Kerr modes with hopping on an infinite three-leg ladder

The a are boson annihilation operators, with no limit on the numbers n = a†a. H is the sum of h over all shifts of the site numbers by multiples of 3. Enclose the ground-state energy per cell, e₀, for
  (a) h = 4a₁†a₁ + 4a₂†a₂ + a₃†a₃ + a₁†²a₁² + a₂†²a₂² + 2a₃†²a₃² − (12a₁ + 3a₂ + 2a₃ + a₂†a₁ + a₄†a₁ + 2a₃†a₂ + 4a₅†a₂ + 2a₆†a₃ + h.c.)
  (b) h = −4a₁†a₁ + 2a₂†a₂ − 4a₃†a₃ + 2a₁†²a₁² + 3a₂†²a₂² + 2a₃†²a₃² − (3a₁ + 3a₂ + 3a₃ + 4a₂†a₁ + 4a₄†a₁ + 4a₃†a₂ + 3a₅†a₂ + 4a₆†a₃ + h.c.)
  (c) h = −4a₁†a₁ − 4a₂†a₂ − 4a₃†a₃ + a₁†²a₁² + a₂†²a₂² + a₃†²a₃² − (12a₁ + 6a₂ + 12a₃ + 4a₂†a₁ + 3a₄†a₁ + 4a₃†a₂ + 4a₅†a₂ + 3a₆†a₃ + h.c.)
  (d) h = 2a₁†a₁ + 2a₂†a₂ + 2a₃†a₃ + 2a₁†²a₁² + a₂†²a₂² + 2a₃†²a₃² − (6a₁ + 8a₂ + 6a₃ + 3a₂†a₁ + 2a₄†a₁ + 3a₃†a₂ + 3a₅†a₂ + 2a₆†a₃ + h.c.)

Bounds are rounded outwards (lower ones down, upper ones up). Percentages come from the rounded numbers as printed.

(a) With |A|² = A†A, put each term that changes the n's into a square:
  |a₁ − a₂|² = a₁†a₁ + a₂†a₂ − (a₂†a₁ + h.c.)
  |a₁ − a₄|² = a₁†a₁ + a₄†a₄ − (a₄†a₁ + h.c.)
  (1/3)|2a₂ − 3a₃|² = (4/3)a₂†a₂ + 3a₃†a₃ − (2a₃†a₂ + h.c.)
  4|a₂ − a₅|² = 4a₂†a₂ + 4a₅†a₅ − (4a₅†a₂ + h.c.)
  2|a₃ − a₆|² = 2a₃†a₃ + 2a₆†a₆ − (2a₆†a₃ + h.c.)
  (3/7)|−7 + 4a₁|² = 21 + (48/7)a₁†a₁ − (12a₁ + h.c.)
  (3/2)|−2 + a₂|² = 6 + (3/2)a₂†a₂ − (3a₂ + h.c.)
  (1/3)|−3 + 2a₃|² = 3 + (4/3)a₃†a₃ − (2a₃ + h.c.)
Since a†²a² = n(n − 1), what is left, up to shifts, is −30 and a function of each whole number n:
  n₁(n₁ − 1) − (41/7)n₁ ≥ −81/7, at n₁ = 3
  n₂(n₂ − 1) − (47/6)n₂ ≥ −58/3, at n₂ = 4
  2n₃(n₃ − 1) − (22/3)n₃ ≥ −32/3, at n₃ = 2
The squares are nonnegative, so adding all this gives e₀ ≥ −501/7 ≥ −71.5715.

For an upper bound, take coherent states with α = (1.8, 2, 1.4) in every cell, which replace each a and a† by its α. Then ⟨h⟩ = 4·3.24 + 4·4 + 1.96 + 10.4976 + 16 + 2·3.8416 − 24·1.8 − 6·2 − 4·1.4 − 2·3.6 − 2·3.24 − 4·2.8 − 8·4 − 4·1.96 = −60.4192.

Hence −71.5715 ≤ e₀ ≤ −60.4192, a gap of 18% of the trial energy's depth below the vacuum (at 0).

(b) Take
  (1/3)|3a₁ − 4a₂|² = 3a₁†a₁ + (16/3)a₂†a₂ − (4a₂†a₁ + h.c.)
  4|a₁ − a₄|² = 4a₁†a₁ + 4a₄†a₄ − (4a₄†a₁ + h.c.)
  (1/3)|4a₂ − 3a₃|² = (16/3)a₂†a₂ + 3a₃†a₃ − (4a₃†a₂ + h.c.)
  3|a₂ − a₅|² = 3a₂†a₂ + 3a₅†a₅ − (3a₅†a₂ + h.c.)
  4|a₃ − a₆|² = 4a₃†a₃ + 4a₆†a₆ − (4a₆†a₃ + h.c.)
  (3/2)|−2 + a₁|² = 6 + (3/2)a₁†a₁ − (3a₁ + h.c.)
  (3/2)|−2 + a₂|² = 6 + (3/2)a₂†a₂ − (3a₂ + h.c.)
  (3/2)|−2 + a₃|² = 6 + (3/2)a₃†a₃ − (3a₃ + h.c.)
What is left, up to shifts, is −18 and
  2n₁(n₁ − 1) − (33/2)n₁ ≥ −85/2, at n₁ = 5
  3n₂(n₂ − 1) − (97/6)n₂ ≥ −61/2, at n₂ = 3
  2n₃(n₃ − 1) − (33/2)n₃ ≥ −85/2, at n₃ = 5
So e₀ ≥ −267/2 = −133.5.

For an upper bound, take coherent states with α = (2, 1.5, 2) in every cell. Then ⟨h⟩ = −4·4 + 2·2.25 − 4·4 + 2·16 + 3·5.0625 + 2·16 − 6·2 − 6·1.5 − 6·2 − 8·3 − 8·4 − 8·3 − 6·2.25 − 8·4 = −106.8125.

Hence −133.5 ≤ e₀ ≤ −106.8125, a gap of 25% of the trial energy's depth below the vacuum (at 0).

(c) Take
  4|a₁ − a₂|² = 4a₁†a₁ + 4a₂†a₂ − (4a₂†a₁ + h.c.)
  3|a₁ − a₄|² = 3a₁†a₁ + 3a₄†a₄ − (3a₄†a₁ + h.c.)
  4|a₂ − a₃|² = 4a₂†a₂ + 4a₃†a₃ − (4a₃†a₂ + h.c.)
  4|a₂ − a₅|² = 4a₂†a₂ + 4a₅†a₅ − (4a₅†a₂ + h.c.)
  3|a₃ − a₆|² = 3a₃†a₃ + 3a₆†a₆ − (3a₆†a₃ + h.c.)
  4|−3 + a₁|² = 36 + 4a₁†a₁ − (12a₁ + h.c.)
  2|−3 + a₂|² = 18 + 2a₂†a₂ − (6a₂ + h.c.)
  4|−3 + a₃|² = 36 + 4a₃†a₃ − (12a₃ + h.c.)
What is left, up to shifts, is −90 and
  n₁(n₁ − 1) − 18n₁ ≥ −90, at n₁ = 9
  n₂(n₂ − 1) − 22n₂ ≥ −132, at n₂ = 11
  n₃(n₃ − 1) − 18n₃ ≥ −90, at n₃ = 9
So e₀ ≥ −402.

For an upper bound, take coherent states with α = (3, 3, 3) in every cell. Then ⟨h⟩ = −4·9 − 4·9 − 4·9 + 81 + 81 + 81 − 24·3 − 12·3 − 24·3 − 8·9 − 6·9 − 8·9 − 8·9 − 6·9 = −369.

Hence −402 ≤ e₀ ≤ −369, a gap of 8.9% of the trial energy's depth below the vacuum (at 0).

(d) Take
  (1/2)|3a₁ − 2a₂|² = (9/2)a₁†a₁ + 2a₂†a₂ − (3a₂†a₁ + h.c.)
  2|a₁ − a₄|² = 2a₁†a₁ + 2a₄†a₄ − (2a₄†a₁ + h.c.)
  (1/2)|2a₂ − 3a₃|² = 2a₂†a₂ + (9/2)a₃†a₃ − (3a₃†a₂ + h.c.)
  3|a₂ − a₅|² = 3a₂†a₂ + 3a₅†a₅ − (3a₅†a₂ + h.c.)
  2|a₃ − a₆|² = 2a₃†a₃ + 2a₆†a₆ − (2a₆†a₃ + h.c.)
  3|−2 + a₁|² = 12 + 3a₁†a₁ − (6a₁ + h.c.)
  (4/5)|−5 + 2a₂|² = 20 + (16/5)a₂†a₂ − (8a₂ + h.c.)
  3|−2 + a₃|² = 12 + 3a₃†a₃ − (6a₃ + h.c.)
What is left, up to shifts, is −44 and
  2n₁(n₁ − 1) − (19/2)n₁ ≥ −33/2, at n₁ = 3
  n₂(n₂ − 1) − (56/5)n₂ ≥ −186/5, at n₂ = 6
  2n₃(n₃ − 1) − (19/2)n₃ ≥ −33/2, at n₃ = 3
So e₀ ≥ −571/5 = −114.2.

For an upper bound, take coherent states with α = (1.5, 2.5, 1.5) in every cell. Then ⟨h⟩ = 2·2.25 + 2·6.25 + 2·2.25 + 2·5.0625 + 39.0625 + 2·5.0625 − 12·1.5 − 16·2.5 − 12·1.5 − 6·3.75 − 4·2.25 − 6·3.75 − 6·6.25 − 4·2.25 = −95.6875.

Hence −114.2 ≤ e₀ ≤ −95.6875, a gap of 19% of the trial energy's depth below the vacuum (at 0).